Stacking of close-packed layers, with J₁, J₂, J₃ and K

An infinite stack of close-packed layers has each layer in position A, B or C, unlike the one below. Let σᵢ = +1 if the step to layer i is A→B, B→C or C→A, and −1 otherwise. The energy is the sum over i of w = −J₁σᵢ₋₁σᵢ − J₂σᵢ₋₂σᵢ − J₃σᵢ₋₃σᵢ − Kσᵢ₋₅σᵢ₋₃σᵢ₋₂σᵢ. Bound the least energy per layer, E₀, over all sequences, for (J₁, J₂, J₃, K) = (−9, −2, 5, −2), (−2, −5, −3, −5) and (−1, −2, 2, −2).

Call a layer h if its two neighbours have the same position, and c otherwise. Then σ changes sign exactly at the h layers, so the letters fix every term. A sequence is a walk v → v′ on 16 states, the last four symbols, and w(x) is the cost of appending x. For any function u, u(v′) − u(v) telescopes, so E₀ ≥ min [w + u(v′) − u(v)] over all steps. Any cycle's mean cost is an upper bound, and the best u reaches the minimum mean cycle.

For (−9, −2, 5, −2), no step is cheaper than appending h to cchc, so E₀ ≥ −9 − 2 − 5 − 2 = −18.

v | w(c) | w(h)
cccc | 8 | −8
ccch | 10 | −10
cchc | 18 | −18
cchh | 0 | 0
chcc | 4 | −4
chch | 14 | −14
chhc | 14 | −14
chhh | 4 | −4
hccc | 4 | −4
hcch | 14 | −14
hchc | 14 | −14
hchh | 4 | −4
hhcc | 8 | −8
hhch | 10 | −10
hhhc | 18 | −18
hhhh | 0 | 0

Write the state as abde, with c = +1 and h = −1. A linear program finds the best polynomial u of each degree.
Karp's algorithm finds the cycle (chhhh) = 15R, which gives E₀ ≤ −36/5. Gaps are relative to the full range of the energy per layer, from the minimum to the maximum mean cycle, 248/15.
Degree 1, 4 coefficients: u = (−5d − 16e)/3 gives E₀ ≥ −32/3, a gap of 21%.
Degree 2, 10 coefficients: u = (−10a − 20b − 45d − 54e − 9ab − 9ad − 18bd − 9be − 27de)/5 gives E₀ ≥ −36/5. Then no excess Δ = w + u(v′) − u(v) + 36/5 is negative:

v | u | Δ(c) | Δ(h)
cccc | −201/5 | 76/5 | 176/5
ccch | −21/5 | 104/5 | 76/5
cchc | −3/5 | 8 | 4/5
cchh | 69/5 | 4/5 | 8
chcc | −89/5 | 0 | 28
chch | 11 | 68/5 | 0
chhc | 37/5 | 0 | 4/5
chhh | 73/5 | 4/5 | 0
hccc | −29 | 0 | 28
hcch | 7 | 68/5 | 0
hchc | 17/5 | 0 | 4/5
hchh | 89/5 | 4/5 | 0
hhcc | −69/5 | 0 | 20
hhch | 15 | 28/5 | 0
hhhc | 21/5 | 36/5 | 0
hhhh | 57/5 | 0 | 36/5

Δ vanishes along hhhh → hhhc → hhch → hchh → chhh → hhhh, which repeats (chhhh), the polytype 15R with layers ABCBCBCACACABAB, so E₀ = (3J₁ − J₂ − J₃ + 3K)/5 = −36/5. No other cycle ties. A cheapest fault, …(chhhh) chhhchhhh (chhhh)…, pays 4/5 on chhh → hhhc. Now vary J₂ alone. As E₀ is concave, certificates at the crossings and limits (not shown) prove the whole table.

a ground state | E₀ | range
(ch) = 4H | 2 + J₂ | J₂ ≤ −16
(chchh) = 10H | (3J₂ − 22)/5 | −16 ≤ J₂ ≤ −6
(chh) = 9R | (J₂ − 18)/3 | −6 ≤ J₂ ≤ −3
(chhhh) = 15R | (−38 − J₂)/5 | −3 ≤ J₂ ≤ 7
(h) = 2H | −2 − J₂ | J₂ ≥ 7

For (−2, −5, −3, −5), no step is cheaper than appending h to cccc, so E₀ ≥ −2 − 5 − 3 − 5 = −15.

v | w(c) | w(h)
cccc | 15 | −15
ccch | −11 | 11
cchc | 9 | −9
cchh | −5 | 5
chcc | 5 | −5
chch | −1 | 1
chhc | −1 | 1
chhh | 5 | −5
hccc | 5 | −5
hcch | −1 | 1
hchc | −1 | 1
hchh | 5 | −5
hhcc | 15 | −15
hhch | −11 | 11
hhhc | 9 | −9
hhhh | −5 | 5

Karp's algorithm finds the cycle (cchh) = 12R, which gives E₀ ≤ −5. Gaps are relative to the full range, 20.
Degree 1, 4 coefficients: u = (−6d − 5e)/2 gives E₀ ≥ −10, a gap of 25%.
Degree 2, 10 coefficients: u = (−3ab − 3bd − 7de)/2 gives E₀ ≥ −8, a gap of 15%.
Degree 3, 14 coefficients: u = (2ade − 2a − 2b − 2d − 2e − 5ab − 5bd − 5de − 3abd − 2abe − 3bde)/2 gives E₀ ≥ −5. Then no excess Δ = w + u(v′) − u(v) + 5 is negative:

v | u | Δ(c) | Δ(h)
cccc | −29/2 | 20 | 0
ccch | −9/2 | 0 | 20
cchc | 3/2 | 18 | 0
cchh | −1/2 | 0 | 10
chcc | 11/2 | 0 | 0
chch | 11/2 | 8 | 0
chhc | −1/2 | 0 | 10
chhh | −1/2 | 10 | 0
hccc | −9/2 | 0 | 0
hcch | 11/2 | 0 | 0
hchc | 19/2 | 0 | 2
hchh | −1/2 | 10 | 0
hhcc | −9/2 | 20 | 0
hhch | 7/2 | 0 | 12
hhhc | −1/2 | 10 | 0
hhhh | −1/2 | 0 | 10

Δ vanishes along cchh → chhc → hhcc → hcch → cchh, which repeats (cchh), the polytype 12R with layers ABCACABCBCAB, so E₀ = K = −5. Other cycles, such as (cchchhhhch) = 10H, (ccchchhhhch) = 33R and (cccchchhhhch) = 36R, have no excess either. In all, 19 steps on 16 states lie on such cycles. The largest eigenvalue of their adjacency matrix is the root 1.1482 of x¹⁶ − x¹² − x⁶ − x⁵ − x⁴ + x + 1, whose logarithm, 0.138, is the residual entropy per layer. Now vary K alone.

a ground state | E₀ | range
(cchh) = 12R | K | K ≤ −5
(cchchhhhch) = 10H | (3K − 10)/5 | −5 ≤ K ≤ −3
(cchch) = 15R | (−22 − K)/5 | −3 ≤ K ≤ −3/4
(ch) = 4H | −5 − K | K ≥ −3/4

For (−1, −2, 2, −2), no step is cheaper than appending h to cchc, so E₀ ≥ −1 − 2 − 2 − 2 = −7.

v | w(c) | w(h)
cccc | 3 | −3
ccch | −1 | 1
cchc | 7 | −7
cchh | −5 | 5
chcc | −1 | 1
chch | 3 | −3
chhc | 3 | −3
chhh | −1 | 1
hccc | −1 | 1
hcch | 3 | −3
hchc | 3 | −3
hchh | −1 | 1
hhcc | 3 | −3
hhch | −1 | 1
hhhc | 7 | −7
hhhh | −5 | 5

Karp's algorithm finds the cycle (chchhhh) = 14H, which gives E₀ ≤ −17/7. Gaps are relative to the full range, 52/7.
Degree 1, 4 coefficients: u = d gives E₀ ≥ −5, a gap of 35%.
Degree 2, 10 coefficients: u = (d + e − 3ab − 3bd)/2 gives E₀ ≥ −4, a gap of 21%.
Degree 3, 14 coefficients: u = (15abd + 13bde − 4a − 8b − 10d − 12e − 13ab − 15bd − 17de)/14 gives E₀ ≥ −17/7. Then no excess Δ = w + u(v′) − u(v) + 17/7 is negative:

v | u | Δ(c) | Δ(h)
cccc | −51/14 | 38/7 | 12/7
ccch | −19/14 | 8/7 | 30/7
cchc | −23/14 | 60/7 | 4/7
cchh | −1/2 | 8/7 | 60/7
chcc | −5/2 | 4/7 | 34/7
chch | 7/2 | 34/7 | 0
chhc | 45/14 | 4/7 | 4/7
chhh | 9/14 | 4/7 | 0
hccc | −47/14 | 8/7 | 38/7
hcch | −15/14 | 34/7 | 0
hchc | 41/14 | 0 | 0
hchh | 57/14 | 4/7 | 0
hhcc | −23/14 | 26/7 | 0
hhch | 61/14 | 0 | 22/7
hhhc | −3/14 | 8 | 0
hhhh | −39/14 | 0 | 52/7

Δ vanishes along hhhh → hhhc → hhch → hchc → chch → hchh → chhh → hhhh, which repeats (chchhhh), the polytype 14H with layers ABCBABABACABAB, so E₀ = (3J₁ + J₂ − J₃ + 5K)/7 = −17/7. No other cycle ties. A cheapest fault, …(chchhhh) chchhhchchhhh (chchhhh)…, pays 4/7 on chhh → hhhc. Now vary J₂ alone.

a ground state | E₀ | range
(ch) = 4H | 2 + J₂ | J₂ ≤ −15/2
(chchh) = 10H | (3J₂ − 5)/5 | −15/2 ≤ J₂ ≤ −5/2
(chchhhh) = 14H | (J₂ − 15)/7 | −5/2 ≤ J₂ ≤ −1/6
(chhhh) = 15R | (−11 − J₂)/5 | −1/6 ≤ J₂ ≤ 4
(c) = 3C | 1 − J₂ | J₂ ≥ 4